Seven neutrons in the 0k17/2 shell with a Gaussian force: bounds on the lowest I = 67/2 level

Seven neutrons occupy one j = 17/2 orbit, a finite basis of 18 states. In MeV,
H = −2 n₀ − 1.49 n₂ − 0.94 n₄ − 0.64 n₆ − 0.5 n₈ − 0.43 n₁₀ − 0.4 n₁₂ − 0.42 n₁₄ − 0.48 n₁₆,
where n_J counts the pairs of angular momentum J = 0, 2, …, 16. The pair energies come, scaled and rounded, from an attraction ∝ exp(−r²/μ²) that is the same in all partial waves, with μ = 1 in units of the oscillator length. Bound E, the lowest of the two levels with total spin I = 67/2.

Bounds are rounded outwards (lower ones down, upper ones up), and the certificate's collected terms down. Gaps and percentages come from the printed numbers.

⟨H⟩ depends only on the mean n_J ≥ 0, so minimizing it under any conditions that every state obeys bounds E from below. There are 7·6/2 = 21 pairs, so E ≥ 21·(−2) = −42. Written as a sum over pairs, I² fixes X = 6 n₂ + 20 n₄ + 42 n₆ + 72 n₈ + 110 n₁₀ + 156 n₁₂ + 210 n₁₄ + 272 n₁₆ at I(I + 1) + 7·5·j(j + 1) = 4623/4 + 11305/4 = 3982. These sum rules give −19.75, at n₀ ≈ 6.36 and n₁₆ ≈ 14.64.

The square of the rank-k multipole operator (k = 2, …, 17) can't be negative. Recoupled into pairs, it is G_k = 7 + 2 Σ R_k(J) n_J ≥ 0, with R_k(J) = −18{17/2 17/2 J; 17/2 17/2 k} (a 6j symbol). With v particles unpaired (the seniority), the quasi-spin Casimir gives n₀ = (7 − v)(13 − v)/36. Only v = 7 occurs here, so n₀ = 0.

Of these 17 inequalities the minimum violates nine. Each step imposes the violated one that raises the bound most. Only the closest runners-up are named, and bounds come from the unrounded minima.
1. G₃ = 7 − (9044 n₀ + 7091 n₂ + 3241 n₄ − 994 n₆ − 3766 n₈ − 3595 n₁₀ − 329 n₁₂ + 3640 n₁₄ + 1904 n₁₆)/4522 is −11.9 there. Imposing G₃ ≥ 0 gives E ≥ −14.49, at n₀ ≈ 3.08, n₁₀ ≈ 5.51 and n₁₆ ≈ 12.41. In its place, G₁₇ (which was −5.7) would give −15.48, G₅ (which was −19) would give −15.57 and G₇ (which was −12) would give −16.09.
2. G₅ ≈ 7 − 2 n₀ − 0.983 n₂ + 0.4206 n₄ + 0.8345 n₆ + 0.0042 n₈ − 0.7209 n₁₀ − 0.0181 n₁₂ + 0.707 n₁₄ − 0.9303 n₁₆ is −14.7 there. Imposing G₅ ≥ 0 gives E ≥ −12.26, at n₀ ≈ 0.865, n₆ ≈ 6.04, n₁₄ ≈ 1.72 and n₁₆ ≈ 12.38. In its place, n₀ ≤ 0 would give −13.42, G₇ (which was −1.7) would give −14.11 and G₁₃ (which was −3.0) would give −14.41.
3. G₄ = 7 + (14212 n₀ + 9229 n₂ + 763 n₄ − 5474 n₆ − 5126 n₈ + 935 n₁₀ + 5489 n₁₂ + 440 n₁₄ − 6256 n₁₆)/7106 is −6.7 there. Imposing G₄ ≥ 0 gives E ≥ −11.88, at n₀ ≈ 1.39, n₈ ≈ 4.50, n₁₂ ≈ 0.991, n₁₄ ≈ 5.45 and n₁₆ ≈ 8.68. In its place, n₀ ≤ 0 would give −12.09.
4. Imposing n₀ ≤ 0 gives E ≥ −11.63, at n₂ ≈ 1.39, n₆ ≈ 3.48, n₁₂ ≈ 3.85, n₁₄ ≈ 1.80 and n₁₆ ≈ 10.47. In its place, G₇ (which was −3.2) would give −11.78.
5. G₆ ≈ 7 + 2 n₀ + 0.6347 n₂ − 0.7703 n₄ − 0.4437 n₆ + 0.6201 n₈ + 0.2212 n₁₀ − 0.6705 n₁₂ + 0.518 n₁₄ − 0.7248 n₁₆ is −2.90 there. Imposing G₆ ≥ 0 gives E ≥ −11.62, at n₂ ≈ 1.54, n₆ ≈ 2.25, n₈ ≈ 1.38, n₁₂ ≈ 3.05, n₁₄ ≈ 2.79 and n₁₆ ≈ 9.99.
Now all 17 hold. For a certificate, subtract the conditions with rounded multipliers, collect terms, and give all 21 pairs the lowest coefficient:
H ≥ H − 0.311 G₃ − 0.1805 G₅ − 0.06522 G₄ − 0.2282 (−n₀) − 0.006069 G₆ − 0.002986 (X − 3982)
≥ 7.9507 − 0.9314 n₀ − 0.9314 n₂ − 0.8551 n₄ − 0.9315 n₆ − 0.9315 n₈ − 0.8856 n₁₀ − 0.9315 n₁₂ − 0.9316 n₁₄ − 0.9316 n₁₆
≥ 7.9507 − 21·0.9316 ≥ −11.62.
Leaving out one group at a time, the linear program falls to −16.65 without the odd-rank G_k, to −12.08 without the even-rank G_k and to −11.78 without seniority.

Trial states in this sector bound E from above. One of greatest G₂, with n_J ≈ 0, 0.10, 0.70, 0.77, 1.42, 2.24, 3.40, 5.00, 7.38, gives E ≤ −9.96. The best I = 67/2 vector in 7 determinants (10 ms), with n_J ≈ 0, 0.10, 0.69, 0.86, 1.35, 2.11, 3.40, 5.22, 7.26, gives E ≤ −9.97. The best vector's excess of 1.65 MeV over −11.62 comes from the certificate's terms (multiplier times value in the unrounded state), led by 0.311·2.32 for G₃ (44%), 0.1805·3.27 for G₅ (36%), 0.06522·2.41 for G₄ (10%), 0.046·2.11 for n₁₀ (6%) and 0.0765·0.693 for n₄ (3%).

For O of the form a†a†a† (T1) or a†a†a (T2), the three-body terms of O†O + OO† ≥ 0 cancel, which leaves 46 matrix conditions on the n_J, of size ≤ 9. Step 5 violates 18, above all T2 at rank 11/2. That one implies 18 n₀ + 17 n₂ + 16 n₄ + 17 n₆ + 27 n₈ + 19 n₁₀ + 5 n₁₂ + 89 n₁₄ − 64 n₁₆ ≥ 0, where step 5 has −274, and this cut alone gives −11.55. With all 46, a minimum (uncertified) has n_J ≈ 0, 0.88, 0.40, 0.94, 1.27, 1.83, 2.81, 4.84, 8.02.
conditions | E ≥ | gap | time
sum rules | −19.75 | 611% | <1 ms
linear program | −11.62 | 103% | 2 ms
+ T1 | −11.54 | 98% | 30 ms
+ T2 | −10.73 | 48% | 80 ms
Gaps to the upper bound are shares of the 1.6 MeV spread of the pair energies. So −10.73 ≤ E ≤ −9.97 MeV, with the lower bound from the T2 row, whose own certificate isn't printed.

Nearby spins have these numbers of levels, two lower bounds and upper bound.
I | levels | linear program | + T1, T2 | E ≤
59/2 | 7 | −12.46 | −11.61 | −10.91
61/2 | 6 | −12.28 | −11.43 | −11.04
63/2 | 4 | −12.01 | −11.11 | −10.51
65/2 | 4 | −11.90 | −11.06 | −10.87
67/2 | 2 | −11.62 | −10.73 | −9.97
69/2 | 2 | −11.41 | −10.53 | −10.30
71/2 | 1 | −11.20 | −10.33 | −9.52
73/2 | 1 | −10.98 | −10.11 | −9.75
A further trial vector, of unrestricted spin, puts the ground state at or below −14.00. Run on all 38 possible spins, listed or not, the linear program leaves I ≤ 39/2 for it, the least bound among the rest being −13.93 at I = 41/2. Adding T1 and T2 leaves I ≤ 21/2, the least bound among the rest being −13.99 at I = 23/2.